A two-dimensional donor in a disc with a magnetic field and a Neumann wall: local-energy bounds

In effective atomic units, H = ½(−i∇ + A)² − 1/r acts in the 2D continuum region r < 3, with ∂ψ/∂r = 0 at r = 3. The vector potential A_φ = ½r describes a uniform field B = 1. States go as e^(imφ). Bound E, the second level with m = 0, from both sides. Levels are counted within that sector.

Bounds are rounded outwards (lower ones down, upper ones up). Gaps come from the printed numbers.

Here ½(m/r + A_φ)² = 0.125r².

Put r = 3x and write the radial function as f(x). On 0 < x < 1,
  Hf = [−4x f″ − 4f′ − (24 − 81x³)f]/(72x).
The boundary condition is f′(1) = 0. Any such f with one simple node and a bounded local energy e = Hf/f is the second eigenfunction of H − e, with eigenvalue 0, so E lies between the extremes of e. The node is put at x = 3/13. For e to stay finite, f needs f′(0) = −6f(0) (the cusp) and f″(3/13) = −(13/3)f′(3/13).

The simplest choice is f = 28377 − 170262x + 219564x² − 57850x³ − 23829x⁴ = (3 − 13x)(9459 − 15765x + 4873x² + 1833x³). Then e = (63696 − 78088x + 240729x² − 425655x³ + 131571x⁴ + 49491x⁵)/(227016 − 378360x + 116952x² + 43992x³), which is least at x = 1 and greatest near x = 0.64, so −1.91 ≤ E ≤ 0.64.

Degree 5 allows:
  f = (3 − 13x)(954 − 1590x + 319x² + 846x³ − 429x⁴) = 2862 − 17172x + 21627x² − 1609x³ − 12285x⁴ + 5577x⁵,
  f′ = −17172 + 43254x − 4827x² − 49140x³ + 27885x⁴,
  f″ = 43254 − 9654x − 147420x² + 111540x³,
  72x·Hf = 66096x − 461124x² + 1056678x³ − 1653792x⁴ + 1617939x⁵ − 130329x⁶ − 995085x⁷ + 451737x⁸,
  e = (7344 − 19412x + 33290x² − 39498x³ + 8613x⁴ + 22842x⁵ − 11583x⁶)/(22896 − 38160x + 7656x² + 20304x³ − 10296x⁴).
Expand both polynomials in x^j(1 − x)^(6 − j):
j | numerator | denominator | ratio
0 | 7344 | 22896 | 0.321
1 | 24652 | 99216 | 0.248
2 | 46390 | 160296 | 0.289
3 | 46422 | 127248 | 0.365
4 | 5899 | 58392 | 0.101
5 | 1738 | 17520 | 0.099
6 | 1596 | 2400 | 0.665
The denominators are positive, so f has no other zero and e is a weighted mean of the ratios. Rows 5 and 6 prove 0.099 ≤ E ≤ 0.665. Subdivision sharpens that to 0.238 ≤ E ≤ 0.665, with e least near x = 0.73.

Degree 8 does better:
  f = (3 − 13x)(1062 − 1770x + 454x² + 323x³ + 999x⁴ − 1744x⁵ + 945x⁶ − 169x⁷) = 3186 − 19116x + 24372x² − 4933x³ − 1202x⁴ − 18219x⁵ + 25507x⁶ − 12792x⁷ + 2197x⁸,
  f′ = −19116 + 48744x − 14799x² − 4808x³ − 91095x⁴ + 153042x⁵ − 89544x⁶ + 17576x⁷,
  f″ = 48744 − 29598x − 14424x² − 364380x³ + 765210x⁴ − 537264x⁵ + 123032x⁶,
  72x·Hf = 68832x − 407340x² + 453386x³ + 302352x⁴ − 1261620x⁵ + 1495491x⁶ − 352786x⁷ − 1528467x⁸ + 2066067x⁹ − 1036152x¹⁰ + 177957x¹¹,
  e = (22944 − 36356x − 6414x² + 72990x³ − 104250x⁴ + 46747x⁵ + 84975x⁶ − 141264x⁷ + 76545x⁸ − 13689x⁹)/(76464 − 127440x + 32688x² + 23256x³ + 71928x⁴ − 125568x⁵ + 68040x⁶ − 12168x⁷).
Expand both polynomials in x^j(1 − x)^(9 − j):
j | numerator | denominator | ratio
0 | 22944 | 76464 | 0.3001
1 | 170140 | 560736 | 0.3034
2 | 528722 | 1765872 | 0.2994
3 | 937420 | 3106728 | 0.3017
4 | 1054004 | 3395736 | 0.3104
5 | 741881 | 2440656 | 0.3040
6 | 356133 | 1180584 | 0.3017
7 | 119815 | 377496 | 0.3174
8 | 23370 | 74160 | 0.3151
9 | 2228 | 7200 | 0.3094
Rows 2 and 7 prove 0.2994 ≤ E ≤ 0.3174. Subdivision sharpens that to 0.3000 ≤ E ≤ 0.3126, with e least at x = 0.

The next level in the sector is Δ ≈ 1.39 higher. Polynomials that share a numerical solution's node, near x = 0.2306, are fitted to flatten e about its energy. Checked exactly, they give:
degree | lower | upper | gap/Δ | seconds
6 | 0.286 | 0.335 | 0.035 | 0.01
8 | 0.30736 | 0.30810 | 5.3e-4 | 0.01
10 | 0.307808 | 0.307834 | 1.9e-5 | 0.02
12 | 0.3078185 | 0.3078204 | 1.4e-6 | 0.04
15 | 0.3078194505 | 0.3078194549 | 3.2e-9 | 0.05

At E ≈ 0.3078 the eigenfunction's series begins 1 − 6x + 7.61x² − 1.38x³ − 0.853x⁴ − 4.35x⁵, and f/3186 begins 1 − 6x + 7.65x² − 1.55x³ − 0.377x⁴ − 5.72x⁵. The printed f of degree 8 has ⟨r⟩ ≈ 2.015, against 2.012 for the eigenfunction (both uncertified). Its bounds are 0.0091 Δ apart, while its mean energy is only 5.2e-6 Δ above E (from unrounded values). With the node held at 3/13, the fit of degree 15 gives only 0.2988 ≤ E ≤ 0.3085, a gap of 0.0070 Δ.

Local-energy bounds on the same level as the outer wall moves:
outer wall's r | lower | upper
2.1 | 0.1600 | 0.1601
2.7 | 0.2297 | 0.2298
3 | 0.3078 | 0.3079
3.9 | 0.4704 | 0.4705
Enlarging the cavity from 2.1 to 2.7 raises the level, which couldn't happen with ψ = 0 on that wall.